A one-dimensional cluster ABCD with contact forces

The real line holds one particle A of mass 2, one particle B of mass 1, one particle C of mass 4 and a fixed centre D. H = Σpᵢ²/2mᵢ + Σgᵢⱼδ(xᵢ − xⱼ) over six pairs (ħ = 1), where g(AB) = −1, g(AC) = −4, g(AD) = 2, g(BC) = −2, g(BD) = −4 and g(CD) = −1. Is ABCD stable, and where is the bottom E of its spectrum?

Decimal bounds, including those on the margin of stability, are rounded outwards (lower ones down, upper ones up). Percentages come from the printed bounds.

A pair of reduced mass μ has the cusp exp(−κ|x|), with κ = −μg: κ(AB) = 1 × 2/3 = 2/3, κ(AC) = 4 × 4/3 = 16/3, κ(AD) = −2 × 2 = −4, κ(BC) = 2 × 4/5 = 8/5, κ(BD) = 4 × 1 = 4 and κ(CD) = 1 × 4 = 4. So AB is bound at −½ × 2/3 × 1 = −1/3, AC is bound at −½ × 16/3 × 4 = −32/3, BC is bound at −½ × 8/5 × 2 = −8/5, BD is bound at −½ × 4 × 4 = −8 and CD is bound at −½ × 4 × 1 = −2.

Share each particle's kinetic energy equally among its attractive pairs (two for A, three for B, three for C), which then have reduced masses μ(AB) = 12/7, μ(AC) = 3, μ(BC) = 12/5, μ(BD) = 3 and μ(CD) = 12. Dropping the AD repulsion leaves E ≥ −Σμg²/2 = −2088/35 ≥ −59.6572.

Barta: E is at least the least Hψ/ψ of any positive ψ. The product ψ of the six cusps cancels every δ, and decays in each gap at the rate a = Σκ of the pairs spanning it. With vᵢ = −∂ᵢ ln ψ/mᵢ, the twelve orderings up to reflection have
ordering | a | v | Hψ/ψ = −Σ½mv² | probability, rounded to sum to 1
ABCD | 2, 104/15, 4 | −1, −74/15, 11/15, 0 | −641/45 | 0.1180
ABDC | 2, 104/15, 164/15 | −1, −74/15, 0, 41/15 | −253/9 | 0.0432
ACBD | 2, 34/15, 4 | −1, −1/15, −26/15, 0 | −113/45 | 0.3609
ACDB | 2, 34/15, 94/15 | −1, −1/15, 0, 94/15 | −929/45 | 0.2304
ADBC | 2, 14, 164/15 | −1, 0, 46/15, 41/15 | −929/45 | 0.0214
ADCB | 2, 14, 94/15 | −1, 0, 29/15, 94/15 | −253/9 | 0.0373
BACD | 94/15, 104/15, 4 | −94/15, −1/3, 11/15, 0 | −937/45 | 0.0376
BADC | 94/15, 104/15, 164/15 | −94/15, −1/3, 0, 41/15 | −1561/45 | 0.0138
BCAD | 94/15, 14, 4 | −94/15, −29/15, 5, 0 | −469/9 | 0.0186
BDAC | 94/15, 34/15, 164/15 | −94/15, 0, −13/3, 41/15 | −2401/45 | 0.0421
CABD | 164/15, 34/15, 4 | −41/15, 13/3, −26/15, 0 | −317/9 | 0.0660
CBAD | 164/15, 14, 4 | −41/15, −46/15, 5, 0 | −2009/45 | 0.0107
The least value, in BDAC, proves E ≥ −2401/45 ≥ −53.3556. The probabilities go as 1/Πa, and averaging with their unrounded values gives E ≤ −17.3301.

The v need not be a gradient. Squaring ∂ᵢ + mᵢvᵢ proves E ≥ −max Σ½mv² whenever the separation speeds of two neighbours, before and after their exchange, add up to at least −2g: 2 for AB, 8 for AC, −4 for AD, 4 for BC, 8 for BD and 2 for CD. The centre D keeps v = 0. The optimum rounds to this, with v reversed and negated in mirror images.
ordering | v | Σ½mv²
ABCD | −3.51, −5.2, 0.49, 0 | 26.3203
ABDC | −1.58, −4.81, 0, 2.49 | 26.46465
ACBD | −4.8, −0.61, −2.3, 0 | 26.4292
ACDB | −3.19, 0.06, 0, 5.7 | 26.4283
ADBC | −0.3, 0, 3.19, 3.26 | 26.43325
ADCB | 0, 0, 2.06, 5.99 | 26.42725
BACD | −6.15, −2.46, 0.86, 0 | 26.44205
BADC | −4.27, 0.96, 0, 2.86 | 26.39725
BCAD | −4.5, −0.81, 3.87, 0 | 26.4141
BDAC | −4.76, 0, −3.04, 1.71 | 26.4186
CABD | −3.22, 0.59, −3.24, 0 | 26.3337
CBAD | −1.84, −1.53, 4.3, 0 | 26.43165
In ACDB, for instance, AC has 3.25 + 4.75 = 8 with CADB, CD has −0.06 + 2.06 = 2 with ADCB and DB has 5.7 + 2.3 = 8 with ACBD. Hence E ≥ −26.46465.

For an upper bound, let the rate in a gap depend freely on the two groups that it separates: a = 5 for A–BCD, 5.6 for B–ACD, 10.2 for C–ABD, 7.5 for D–ABC, 9.4 for AB–CD, 5.3 for AC–BD and 13.5 for AD–BC.
ordering | probability | v | Σ½mv² | contacts Σga
ABCD | 0.0842 | −2.5, −4.4, 0.475, 0 | 16.38 | −5 − 18.8 − 7.5 = −31.3
ABDC | 0.0619 | −2.5, −4.4, 0, 2.55 | 28.94 | −5 − 37.6 − 10.2 = −52.8
ACBD | 0.1494 | −2.5, −0.075, −2.2, 0 | 8.681 | −20 − 10.6 − 30 = −60.6
ACDB | 0.2000 | −2.5, −0.075, 0, 5.6 | 21.94 | −20 − 5.3 − 22.4 = −47.7
ADBC | 0.0431 | −2.5, 0, 3.3, 2.55 | 24.70 | 10 − 54 − 20.4 = −64.4
ADCB | 0.0785 | −2.5, 0, 1.975, 5.6 | 29.73 | 10 − 13.5 − 11.2 = −14.7
BACD | 0.0752 | −5.6, −1.9, 0.475, 0 | 19.74 | −5.6 − 37.6 − 7.5 = −50.7
BADC | 0.0553 | −5.6, −1.9, 0, 2.55 | 32.30 | −5.6 + 18.8 − 10.2 = 3
BCAD | 0.0524 | −5.6, −1.975, 3, 0 | 32.48 | −11.2 − 54 + 15 = −50.2
BDAC | 0.0981 | −5.6, 0, −2.45, 2.55 | 34.69 | −22.4 + 10.6 − 40.8 = −52.6
CABD | 0.0732 | −2.55, 2.45, −2.2, 0 | 21.43 | −40.8 − 5.3 − 30 = −76.1
CBAD | 0.0287 | −2.55, −3.3, 3, 0 | 27.45 | −20.4 − 13.5 + 15 = −18.9
The unrounded entries give E ≤ −22.9896, and sums of 3, 8 and 24 such functions give −23.4846, −23.7083 and −23.8258 (1.1 s).

Against E ≤ −23.8258, relative gaps are 150% for shared kinetic energy, 124% for Barta and 11% for the unrounded v, whose bound is −26.4155 (30 ms). Dropping the AD repulsion lowers that to −30.072. Uncertified, the optimum's multipliers (and the trial state) give probability 0.172 (0.194) to ACDB, 0.068 (0.117) to ACBD and 0.160 (0.109) to BDAC, the trial state's three likeliest orderings, while ⟨δ⟩ is 2.57 (2.29) for AB, 5.20 (4.98) for AC, 0.28 (1.90) for AD, 3.52 (3.20) for BC, 4.58 (4.56) for BD and 4.66 (4.61) for CD.

The same bound on the fragments gives thresholds of −56/3 for AC + BD, at least −15.6143 for A + BCD, at least −13.9225 for D + ABC, at least −11.7573 for B + ACD, at least −8.3954 for C + ABD, −7/3 for AB + CD and −8/5 for AD + BC. So ABCD is stable, by at least 5.1591 and at most 7.7489, against AC + BD.